Lower bounds from smaller clusters, for a biexciton with hole masses 5 and 1 and electron masses 10 and 3 in a plane

Four point charges move in a continuous plane, with H = Σ pᵢ²/2mᵢ + Σᵢ<ⱼ qᵢqⱼ/rᵢⱼ and ħ = 1. Particles 1 to 4 have charges −1, +1, −1, +1 and masses 10, 5, 3, 1. E is the bottom of the spectrum, at zero total momentum. Labels such as 12 name groups of particles. Bound E by splitting H.

Bounds are rounded outwards (lower ones down, upper ones up). Gaps, and percentages of them, come from the printed numbers.

If H is split into pieces, E is at least the sum of their ground energies. An attraction −g/r with kinetic energy νk²/2, where the momentum k is conjugate to the separation, has the ground energy −2g²/ν. An isolated pair has ν = 1/mᵢ + 1/mⱼ:
attracting pairs | g | ν | energy alone
12 | 1 | 0.3 | −20/3
14 | 1 | 1.1 | −20/11
23 | 1 | 8/15 | −3.75
34 | 1 | 4/3 | −1.5

Drop the repulsions (13, 24) and divide each particle's kinetic energy equally among its attractions. Rounded down, the pairs get ν₁₂ = 0.15; ν₁₄ = 0.55; ν₂₃ = 4/15; ν₃₄ = 2/3, so E ≥ −2[1/0.15 + 1/0.55 + 1/(4/15) + 1/(2/3)] ≥ −27.470. Better, particle 1 gives all to 12; 2 gives all to 12; 3 gives all to 23; 4 gives 0.5 to 14 and 0.5 to 34. Then ν₁₂ = 0.3; ν₁₄ = ν₃₄ = 0.5; ν₂₃ = 1/3, and E ≥ −2[1/0.3 + 2 × 1/0.5 + 1/(1/3)] ≥ −20.667.

At zero total momentum p₁ can be eliminated, and any combination Σcₙpₙ with cⱼ − cᵢ = 1 (and c₁ = 0) is conjugate to the separation of i and j. A semidefinite program picks
k₁₂ = p₂ + 0.55p₃ + 0.34p₄, ν₁₂ = 0.28
k₁₄ = 0.06p₂ + 0.16p₃ + p₄, ν₁₄ = 0.657
k₂₃ = −0.19p₂ + 0.81p₃ + 0.22p₄, ν₂₃ = 0.432
k₃₄ = −0.03p₂ − 0.26p₃ + 0.74p₄, ν₃₄ = 0.7
To three decimals, Σνk² is 0.299p₂² + 0.432p₃² + 1.094p₄² + 0.199p₂·p₃ + 0.202p₂·p₄ + 0.2p₃·p₄, and twice the kinetic energy is 0.3p₂² + 0.433p₃² + 1.1p₄² + 0.2p₂·p₃ + 0.2p₂·p₄ + 0.2p₃·p₄. Unrounded, the latter minus the former is positive semidefinite. So E ≥ −2[1/0.28 + 1/0.657 + 1/0.432 + 1/0.7] ≥ −17.674.

A triple can also keep part of a repulsion. Each takes a positive part of the kinetic form, which fixes its three ν (rounded here, with their shares of the isolated values; the rest of each is spent in triples that lack that pair). Its energy is at least inf (hφ)/φ for its Hamiltonian h and any φ > 0 (Barta). Here log φ is a polynomial of 255 terms in compactified distances, and Bernstein expansions verify the infimum. With optimized shares:
124: potential −0.42/r₁₂ − 0.82/r₁₄ + 0.77/r₂₄, with ν₁₂ = 0.1262 (42%), ν₁₄ = 0.4630 (42%), ν₂₄ = 0.2950 (25%). Its pair 14 alone would have −2.905, and the triple is above −2.9461.
123: potential −0.58/r₁₂ − 0.84/r₂₃ + 0.9/r₁₃, with ν₁₂ = 0.1732 (58%), ν₂₃ = 0.3665 (69%), ν₁₃ = 0.1523 (35%). Its pair 12 alone would have −3.885, and the triple is above −4.0265.
234: potential −0.16/r₂₃ − 0.58/r₃₄ + 0.23/r₂₄, with ν₂₃ = 0.1276 (24%), ν₃₄ = 0.6179 (46%), ν₂₄ = 0.2116 (18%). Its pair 34 alone would have −1.089, and the triple is above −1.1105.
134: potential −0.18/r₁₄ − 0.42/r₃₄ + 0.1/r₁₃, with ν₁₄ = 0.3870 (35%), ν₃₄ = 0.5218 (39%), ν₁₃ = 0.0219 (5.1%). Its pair 34 alone would have −0.6761, and the triple is above −0.9180, by a smaller φ of 71 terms.
So E ≥ −2.9461 − 4.0265 − 1.1105 − 0.9180 ≥ −9.002.

From above, 200 correlated Gaussians give E ≤ −8.229, in ball arithmetic. Relative to that energy:
pieces | E ≥ | gap | seconds
pairs, equal shares | −27.470 | 234% | –
pairs, tuned shares | −20.667 | 151% | –
pairs, mixed momenta | −17.674 | 115% | 0.03
triples | −9.002 | 9.4% | 240
Thus −9.002 ≤ E ≤ −8.229, from the row for triples. Triples close 92% of the gap that pairs leave.

The rest is uncertified. The triples' own trial energies add up to −8.799, so up to about 26% of their gap comes from bounding them, and the rest from the splitting. With the repulsions dropped, the best triples would give about −17.0. In the Gaussian state the repulsion is 1.79 (13) and 1.53 (24), or 35% of the pairs' gap of 9.445. Each triple's mean in that state exceeds its bound. The last column is the loss, relative to |E|, of the best splitting without that triple and its copies.
triple | mean | excess, over all copies | loss without it
124 | −2.6767 | 0.2694 | 15%
123 | −3.8380 | 0.1885 | 36%
234 | −0.9657 | 0.1448 | 4.0%
134 | −0.7493 | 0.1687 | 1.3%

The relaxations' optimal ⟨1/r⟩, beside the Gaussian state's:
pairs | coupling | pairs' optimum | triples' optimum | Gaussians
12 | −1 | 14.3 | 12 | 12.9
13 | +1 | dropped | 2.2 | 1.79
14 | −1 | 6.09 | 2.8 | 1.67
23 | −1 | 9.26 | 3.8 | 2.23
24 | +1 | dropped | 1.7 | 1.53
34 | −1 | 5.71 | 3.4 | 2.99